Onsager's lower bound for the protactinium atom

The protactinium atom has 91 electrons and a fixed nucleus, with H = Σᵢ(−½∇ᵢ² − 91/rᵢ) + W (continuum, nonrelativistic, atomic units), where W sums 1/rᵢⱼ over 4095 pairs. Bound its lowest energy E by replacing W with a one-electron potential.

Bounds are rounded outwards (lower ones down, upper ones up). Gaps and percentages come from the printed numbers.

The Hartree–Fock determinant [Rn] 5f³ 6d 7s ⁶L° gives E ≤ −25007. Its repulsion, 9341, is a spherical Hartree energy of 9765 less X = 424 for exchange and self-interaction. Dropping W leaves hydrogenic shells with 2, 8, 18, 32 and 31 electrons, so E ≥ −91²(2/2 + 8/8 + 18/18 + 32/32 + 31/50) ≥ −38259.

Smear each electron into a unit cloud ∝ exp(−|x − xᵢ|²/s²). By Newton's theorem two clouds repel by at most 1/rᵢⱼ, and the 91 clouds minus any screening charge σ have positive Coulomb energy, a square that we drop. If σ is a sum of Gaussians with charges q and radii a,

W ≥ Σᵢu(rᵢ) − D,  u(r) = Σq erf(r/√(a² + s²))/r − 1/(√(2π)s),  D = ΣΣqq′/√(π(a² + a′²)).

The electrons are now independent, so E is at least the sum of the 91 lowest levels of −½∇² − 91/r + u, less D. One Gaussian, with q = 67.6, a = 0.22 and s = 0.06, makes u = 67.6 erf(r/√0.052)/r − 1/(0.06√(2π)) and D = 67.6²/(0.22√(2π)) ≤ 8286.69. Sturm counts bound the levels from below, per electron: 1s² −3813.43, 2s² −717.76, 2p⁶ −714.83, 3s² −179.64, 3p⁶ −174.32, 3d¹⁰ −162.99, 4s² −53.49, 4p⁶ −49.28, 4d¹⁰ −40.34, 5s² −29.41, 5p⁶ −27.76, 4f¹⁴ −26.31, 5d¹⁰ −24.53, 6s² −20.27, 5f¹¹ −19.50, so E ≥ −18286.58 − 8286.69 ≥ −26574.

Mean radii run from 0.017 to 5.7, so let each electron take, at each r, the allowed s that makes u largest. Each row refits the parameters (the first four rows start from the later ones), and its gap is measured from −25007.

Gaussians in σ | total charge | allowed widths | E ≥ | gap | gap/X | seconds
1 | 67.6 | 0.06 | −26574 | 1567 | 3.70 | 0.6
6 | 89.99 | 0.046 | −25950 | 943 | 2.22 | 0.9
6 | 90.09 | 0.027, 0.1 | −25607 | 600 | 1.42 | 1
6 | 90 | 0.021, 0.058, 0.18 | −25519 | 512 | 1.21 | 1
1 | 67.3 | all | −26286 | 1279 | 3.02 | 0.5
2 | 79.6 | all | −25548 | 541 | 1.28 | 0.5
3 | 86.5 | all | −25444 | 437 | 1.03 | 1
4 | 89 | all | −25422 | 415 | 0.979 | 2
5 | 91 | all | −25420 | 413 | 0.974 | 3
6 | 90.7 | all | −25418 | 411 | 0.969 | 3

Of the first row's gap, more Gaussians alone remove 40%, free widths alone 18%, and both 74%.

With the single width 0.046, (q, a) = (4.4, 0.052), (0.59, 0.073), (15.1, 0.1), (34.2, 0.27), (24.2, 0.7), (11.5, 2.1) gives D ≤ 9146.42 and, per electron, the lower bounds 1s² −3732.73, 2s² −664.09, 2p⁶ −654.03, 3s² −169.48, 3p⁶ −160.95, 3d¹⁰ −141.56, 4s² −47.65, 4p⁶ −43.33, 4d¹⁰ −34.37, 4f¹⁴ −21.29, 5s² −16.94, 5p⁶ −15.25, 5d¹⁰ −12.15, 6s² −9.95, 6p⁶ −9.47, 5f⁵ −8.83, so E ≥ −16802.87 − 9146.42 ≥ −25950.

The last row's (q, a) = (1.5, 0.015), (5, 0.042), (13.6, 0.1), (32.1, 0.26), (23.9, 0.63), (14.6, 1.5) gives D ≤ 9756.80 (the unrounded sum of self-energies near 59.8, 237, 738, 1581, 362, 56.7 and cross terms near 190, 228, 209, 64.2, 16.5, 707, 688, 214, 54.9, 1768, 575, 149, 1270, 347, 242). At a few radii, with one term for each Gaussian and the smeared electron's self-energy last, adding the terms as rounded:

r | best s | u(r) | screened charge 91 − ru
0.01 | 0.011 | 83 + 128 + 152 + 139 + 43 + 11 − 36 = 520 | 85.8
0.03 | 0.017 | 47 + 108 + 147 + 138 + 43 + 11 − 23 = 471 | 76.9
0.1 | 0.036 | 15.0 + 49.5 + 111.1 + 131.6 + 42.4 + 11.0 − 11.1 = 349.5 | 56.1
0.3 | 0.085 | 5.0 + 16.7 + 45.3 + 94.1 + 39.5 + 10.8 − 4.7 = 206.7 | 29.0
1 | 0.30 | 1.50 + 5.00 + 13.60 + 32.09 + 22.88 + 9.41 − 1.33 = 83.15 | 7.9
3 | 1.1 | 0.50 + 1.67 + 4.53 + 10.70 + 7.96 + 4.76 − 0.36 = 29.76 | 1.7
10 | 4.2 | 0.150 + 0.500 + 1.359 + 3.208 + 2.388 + 1.458 − 0.095 = 8.968 | 1.3

Its lowest levels, beside those of the bare nucleus:

subshell | electrons | −91²/2n² | level ≥ | running sum
1s | 2 | −4141 | −3637.18 | −7274.36
2s | 2 | −1035 | −633.60 | −8541.56
2p | 6 | −1035 | −614.58 | −12229.04
3s | 2 | −460 | −160.26 | −12549.56
3p | 6 | −460 | −150.60 | −13453.16
3d | 10 | −460 | −132.04 | −14773.56
4s | 2 | −259 | −40.44 | −14854.44
4p | 6 | −259 | −35.90 | −15069.84
4d | 10 | −259 | −27.30 | −15342.84
4f | 14 | −259 | −15.34 | −15557.60
5s | 2 | −166 | −8.63 | −15574.86
5p | 6 | −166 | −6.85 | −15615.96
5d | 10 | −166 | −3.72 | −15653.16
6s | 2 | −115 | −1.20 | −15655.56
6p | 6 | −115 | −0.73 | −15659.94
5f | 5 | −166 | −0.24 | −15661.14

So E ≥ −15661.14 − 9756.80 ≥ −25418, and the gap of 411 is 1.6% of the upper bound's size and 4.4% of the repulsion. Compared with the determinant, the lowest filling has 2 more in 5f, with 1 fewer in 6d and 1 fewer in 7s. Deleting each Gaussian in turn, without refitting, costs 63, 347, 1244, 2533, 557 and 75.

Evaluating each step in the determinant splits the gap (uncertified):

source | first row | last row
smearing | 622 | 177
square: clouds about their spherical mean | 350 | 229
square: that mean minus σ | 458 | 2
the rest: orbital relaxation, mesh and rounding | 137 | 3

The hole energy, u minus the potential of σ, stands in for exchange. Per electron:

orbital | ⟨r⟩ | s there | exchange | hole energy | ratio
1s | 0.017 | 0.013 | −32.0 | −49.0 | 1.5
2s | 0.070 | 0.028 | −13.4 | −23.3 | 1.7
2p | 0.059 | 0.025 | −13.3 | −25.8 | 1.9
3s | 0.17 | 0.054 | −6.90 | −12.5 | 1.8
3p | 0.16 | 0.051 | −6.76 | −13.1 | 1.9
3d | 0.14 | 0.046 | −6.62 | −13.9 | 2.1
4s | 0.37 | 0.10 | −3.74 | −6.76 | 1.8
4p | 0.37 | 0.10 | −3.58 | −6.84 | 1.9
4d | 0.37 | 0.10 | −3.31 | −6.84 | 2.1
4f | 0.36 | 0.10 | −2.87 | −6.68 | 2.3
5s | 0.77 | 0.23 | −1.65 | −3.19 | 1.9
5p | 0.81 | 0.24 | −1.50 | −3.07 | 2.0
5d | 0.91 | 0.27 | −1.17 | −2.72 | 2.3
5f | 1.4 | 0.45 | −0.705 | −1.72 | 2.4
6s | 1.8 | 0.61 | −0.554 | −1.21 | 2.2
6p | 2.0 | 0.68 | −0.433 | −1.05 | 2.4
6d | 3.3 | 1.3 | −0.255 | −0.594 | 2.3
7s | 5.7 | 2.3 | −0.101 | −0.263 | 2.6

Summed over the determinant's electrons, hole energies overshoot exchange by 34, 95, 122, 114, 31, 5.4 and 0.16 in shells n = 1, 2, 3, 4, 5, 6 and 7. The Thomas–Fermi energy −0.768745 × 91^(7/3) = −28634 is provably too low, and with Scott's term 91²/2 it becomes −24494, which is provably too high. The gap is 2874 times the 7s orbital's binding energy, 0.143, far too coarse for ionization energies.